A Peierls distortion of the infinite-U Hubbard model on the trimerized chain at n = 5/6

Spin-½ electrons move on an infinite one-dimensional lattice with sites A, B, C, D, E and F in each cell, and the operators c are projected so that no site is doubly occupied. Each cell's bonds, with the far end's cell offset in brackets, are of two types:
  α (in trimers): A–B, B–C, D–E, E–F, with t = 1
  β (between trimers): C–D, F–A(1), with t = 0.5
Each site has two bonds.

  H = −Σ_bonds t T_ij,

with T_ij = Σ_σ (c†_iσ c_jσ + h.c.) and n_i = n_i↑ + n_i↓. There are n = 5/6 electrons per site, or 5 per cell, and e is the ground-state energy per site. A static distortion multiplies t by 1 + u on A–B and B–C, and by 1 − u on D–E and E–F, at an elastic cost Ku² per site, with |u| ≤ 1. For which K does the minimum of Φ = e(u) + Ku² provably lie at u ≠ 0, and where?

Bounds on e, Φ and |u| are rounded outwards (lower ones down, upper ones up), and the limits on K down; a tiny safety margin can shift even round values. Gaps come from the printed numbers.

Lower bounds come from Anderson's argument. In a symmetry-averaged state equivalent terms have equal means, so one cell of H − μ Σ n_i has the same mean as any cluster operator h with the same total coefficient for each type of term. That mean is at least the lowest level of h over all particle numbers. The equivalent sites are A ~ C ~ D ~ F and B ~ E. At u ≠ 0 only the symmetries that keep the distortion count, so some types split. The coefficients are optimized on the sites A0 B0 C0 D0 E0, and then on A0 B0 C0 D0 E0 F0 A1 B1 C1, there with T_ij and S_i·S_j allowed on further pairs (S_i the spin at i), in 1 s a point. Sites are named by position, so B1 is site B of cell 1. Upper bounds are from matrix-product states of bond dimension up to 56. The gap between the two is given relative to the energy 0.2704 that the undistorted trial state gains over uncorrelated sites, filled at random. These have energy 0.

At u = 0, with sites numbered from 1 as listed, the coefficients on five sites, at μ = 1.686, round to
  h = −1.507 T_12 − 1.158 T_23 − 1.335 T_45 − T_34 − 1.787 n_1 − 2.374 n_3 − 2.583 n_4 − 2.247 n_2 − 1.125 n_5.
With 0, 1, 2, … electrons the lowest levels are about 0.00, −4.33, −7.79, −9.72, −10.116, −10.116. The proved minimum gives e ≥ [−10.1162 + 1.686 × 5]/6 ≥ −0.2811.

At u = 0.5, the coefficients on five sites, at μ = 2.186, round to
  h = −1.561 T_12 − 1.439 T_23 − T_45 − T_34 − 2.142 n_1 − 2.23 n_3 − 2.186 n_2 − 4.372 n_4 − 2.186 n_5.
The levels are about 0.00, −5.20, −9.29, −11.48, −13.116, −13.116. The proved minimum gives e ≥ [−13.1162 + 2.186 × 5]/6 ≥ −0.3644.

The table's other lower bounds, including all those on 9 sites, come from separate certificates that are not shown. Unless stated otherwise, what follows uses the better lower bound in each row.
u | lower bound, 5 sites | lower bound, 9 sites | upper bound | gap
0 | −0.2811 | −0.2732 | −0.2704 | 1.0%
0.1 | −0.2873 | −0.2814 | – | –
0.2 | −0.3024 | −0.2990 | −0.2987 | 0.11%
0.3 | −0.3216 | −0.3196 | −0.3195 | 0.037%
0.4 | −0.3426 | −0.3415 | −0.3413 | 0.074%
0.5 | −0.3644 | −0.3639 | −0.3638 | 0.037%
0.6 | −0.3869 | −0.3866 | −0.3865 | 0.037%
0.8 | −0.4326 | −0.4325 | −0.4324 | 0.037%
1 | −0.4788 | −0.4788 | – | –

The lattice distorts if some trial state has Φ below the lower bound at u = 0:
  u = 0.2: (−0.2732 + 0.2987)/0.2² proves it for K < 0.637
  u = 0.3: (−0.2732 + 0.3195)/0.3² proves it for K < 0.514
  u = 0.4: (−0.2732 + 0.3413)/0.4² proves it for K < 0.425
  u = 0.5: (−0.2732 + 0.3638)/0.5² proves it for K < 0.362
  u = 0.6: (−0.2732 + 0.3865)/0.6² proves it for K < 0.314
  u = 0.8: (−0.2732 + 0.4324)/0.8² proves it for K < 0.248
So u ≠ 0 for every K < 0.637. The bound from five sites would reach K < 0.440. If the trial energy at u = 0 were exact, the limit would be 0.707.

A symmetry reverses u, and e is concave in u since H is linear in it. So between grid points e lies above the chords of the lower bounds. At K = 0.51 the best trial state has Φ ≤ −0.2987 + 0.51 × 0.2² ≤ −0.2783.
range of u | slope of the chord | Φ is at least | verdict
0 to 0.1 | −0.082 | −0.2765 | excluded
0.1 to 0.2 | −0.176 | −0.2790 | possible
0.2 to 0.3 | −0.206 | −0.2787 | possible
0.3 to 0.4 | −0.219 | −0.2737 | excluded
0.4 to 0.5 | −0.224 | −0.2599 | excluded
0.5 to 0.6 | −0.227 | −0.2364 | excluded
0.6 to 0.8 | −0.2295 | −0.2030 | excluded
0.8 to 1 | −0.2315 | −0.1061 | excluded
Solving for the crossings, and rounding outwards, leaves 0.13 ≤ |u| ≤ 0.23.

At K = 0.35, u = 0.3 gives Φ ≤ −0.2880, which leaves 0.27 ≤ |u| ≤ 0.34. At K = 1, u = 0 gives Φ ≤ −0.2704, which leaves |u| ≤ 0.13. At K = 3, u = 0 gives Φ ≤ −0.2704, which leaves |u| ≤ 0.05.